Order of two Bloch levels at Γ in a face-centred orthorhombic lattice with space group Fdd2

A particle in the infinite continuum has H = −∇² + V, with

V = −4 C₁ + 6 C₂
C₁ = cos(x + y) sin z − cos(x − y) cos z
C₂ = sin 2x sin 2y sin 2z

The coordinates are the phases bᵢ·r of the conventional cell's reciprocal basis, so ∇² = ∂x² + 1.5∂y² + 2∂z², with energies in units of ħ²b₁²/2m. Reciprocal vectors G = (h, j, l) have integer entries that are all even or all odd, and |G|² = h² + 1.5j² + 2l².

At Bloch vector k = (0, 0, 0), sector A is odd under (x, y, z) → (−x, −y, z) and (x + π/2, −y + π/2, z + π/2). Sector B is odd under (−x + π/2, y + π/2, z + π/2) and (x + π/2, −y + π/2, z + π/2). Bound their lowest levels, E_A and E_B, and Δ = E_B − E_A.

Bounds are rounded outwards (lower ones down, upper ones up), and each term in a sum's upper bound is rounded up. Percentages, and bounds on Δ for this V, come from the printed numbers.

Term by term V ≥ −(4×2 + 6×1) = −14, and subdividing the cell proves V ≥ v = −9.26.

Sector A has symmetrized waves of kinetic energy 4, 4.5, 4.5, …, of which five are needed.

function | kinetic energy t | mean square
f₁ = sin 2x | 4 | 1/2
f₂ = sin(x + y) cos z − sin(x − y) sin z | 4.5 | 1/2
f₃ = sin(3x + y) sin z − sin(3x − y) cos z | 12.5 | 1/2
f₄ = sin 2y sin 2z | 14 | 1/4
f₅ = cos 4x sin 2y sin 2z | 30 | 1/8

C₁f₁ = −(1/2) f₂ + (1/2) f₃
C₂f₁ = (1/2) f₄ − (1/2) f₅
Vf₁ = 2 f₂ − 2 f₃ + 3 f₄ − 3 f₅

So f₁ has energy θ = 4, and squared couplings (after normalization) w₂ = 2² = 4, w₃ = 2² = 4, w₄ = 3²/2 = 4.5 and w₅ = 3²/4 = 2.25. W = V − v is nonnegative with mean 9.26 in f₁, so Cauchy–Schwarz gives W ≥ |Wf₁⟩⟨Wf₁|/⟨f₁, Wf₁⟩ (Aronszajn). This rank-one term lifts the lowest level of −∇² + v from −5.26 to at least E, for any E between that and the next level, −4.76, at which Σ w/(t + v − E) ≤ 9.26²/(E + 5.26) − 9.26. At E = −4.79 the left side is 4/0.03 + 4/8.03 + 4.5/9.53 + 2.25/25.53 ≤ 133.334 + 0.499 + 0.473 + 0.089 = 134.395 and the right is at least 173.181, so E_A ≥ −4.79. V averages 0 in f₂, so f₁ + u f₂ has energy (4 + 4 u + 4.5 u²)/(1 + u²), and u = −0.88 gives E_A ≤ 2.24.

Sector B starts at t = 4, 4.5, 4.5, …, of which four are needed.

function | t | mean square
g₁ = cos 2x | 4 | 1/2
g₂ = cos(x + y) cos z − cos(x − y) sin z | 4.5 | 1/2
g₃ = cos(3x + y) sin z − cos(3x − y) cos z | 12.5 | 1/2
g₄ = sin 4x sin 2y sin 2z | 30 | 1/8

C₁g₁ = −(1/2) g₂ + (1/2) g₃
C₂g₁ = (1/2) g₄
Vg₁ = 2 g₂ − 2 g₃ + 3 g₄

Here θ = 4, and w₂ = 2² = 4, w₃ = 2² = 4 and w₄ = 3²/4 = 2.25. Now W has mean 9.26, and E = −4.79 lies between −5.26 and −4.76. The sum is 4/0.03 + 4/8.03 + 2.25/25.53 ≤ 133.334 + 0.499 + 0.089 = 133.922, against 9.26²/0.47 − 9.26 ≥ 173.181, so E_B ≥ −4.79. V averages 0 in g₂, so g₁ + u g₂ has energy (4 + 4 u + 4.5 u²)/(1 + u²), and u = −0.88 gives E_B ≤ 2.24.

So far −7.03 ≤ Δ ≤ 7.03, which leaves the order open. Now let P project on a sector's n functions of least kinetic energy, listed above or not. Ritz's upper bound ignores the rest. Schur's lower bound keeps the couplings to them, but lowers V to −9.26 among them. Aronszajn's lowers W = V + 9.26 ≥ 0 to WP(PWP)⁻¹PW, and also bounds the second level, which Temple's inequality needs.

sector | n | Ritz (upper) | Schur | Aronszajn | Temple | (upper − best lower)/splitting | time
A | 1 | 4.00 | −5.25 | −4.79 | no bound | 2732% | 5 ms
A | 3 | 2.13 | −0.29 | 0.18 | no bound | 606% | 6 ms
A | 8 | 1.50 | 1.04 | 1.11 | −0.83 | 121% | 5 ms
A | 18 | 1.37 | 1.22 | 1.22 | 0.18 | 47% | 7 ms
A | 41 | 1.2606 | 1.2566 | 1.2567 | 1.1939 | 1.2% | 11 ms
A | 94 | 1.25734 | 1.25722 | 1.25722 | 1.25432 | 0.037% | 29 ms
A | 209 | 1.25723474 | 1.25723421 | 1.25723421 | 1.25721042 | 0.00016% | 0.1 s
B | 1 | 4.00 | −5.23 | −4.79 | no bound | 2732% | 4 ms
B | 3 | 2.13 | −3.94 | −3.37 | no bound | 1710% | 5 ms
B | 7 | 1.26 | 0.39 | 0.53 | −7.34 | 227% | 5 ms
B | 16 | 1.04 | 0.90 | 0.90 | −0.39 | 44% | 6 ms
B | 36 | 0.953 | 0.931 | 0.932 | 0.611 | 6.5% | 8 ms
B | 81 | 0.93569 | 0.93550 | 0.93550 | 0.92964 | 0.059% | 19 ms
B | 179 | 0.9355259 | 0.9355239 | 0.9355239 | 0.9354265 | 0.00062% | 71 ms

Hence −0.32171084 ≤ Δ ≤ −0.32170831, and B is lower. Among all the levels at this k (uncertified), E_A is band 3 and E_B is band 2.

First-order perturbation theory gives Δ = 0, missing the splitting. Second order gives 4 − 4/0.5 − 4/8.5 − 4.5/10 − 2.25/26 ≈ −5.007 for A, which is provably too low, by about 1947% of |Δ|. For B it gives 4 − 4/0.5 − 4/8.5 − 2.25/26 ≈ −4.557, which is provably too low, by about 1707% of |Δ|.

By Hellmann–Feynman, ⟨C⟩ is a level's slope in that term's amplitude. Every term has mean 0 in f₁ and g₁. The means in the converged states are uncertified, and the last column is proved.

term | mean in state A | in state B | Δ without the term
C₁ | 0.64 | 0.87 | [0.0197, 0.0198]
C₂ | −0.20 | −0.11 | [−0.664, −0.663]

Removing C₁ reverses the order.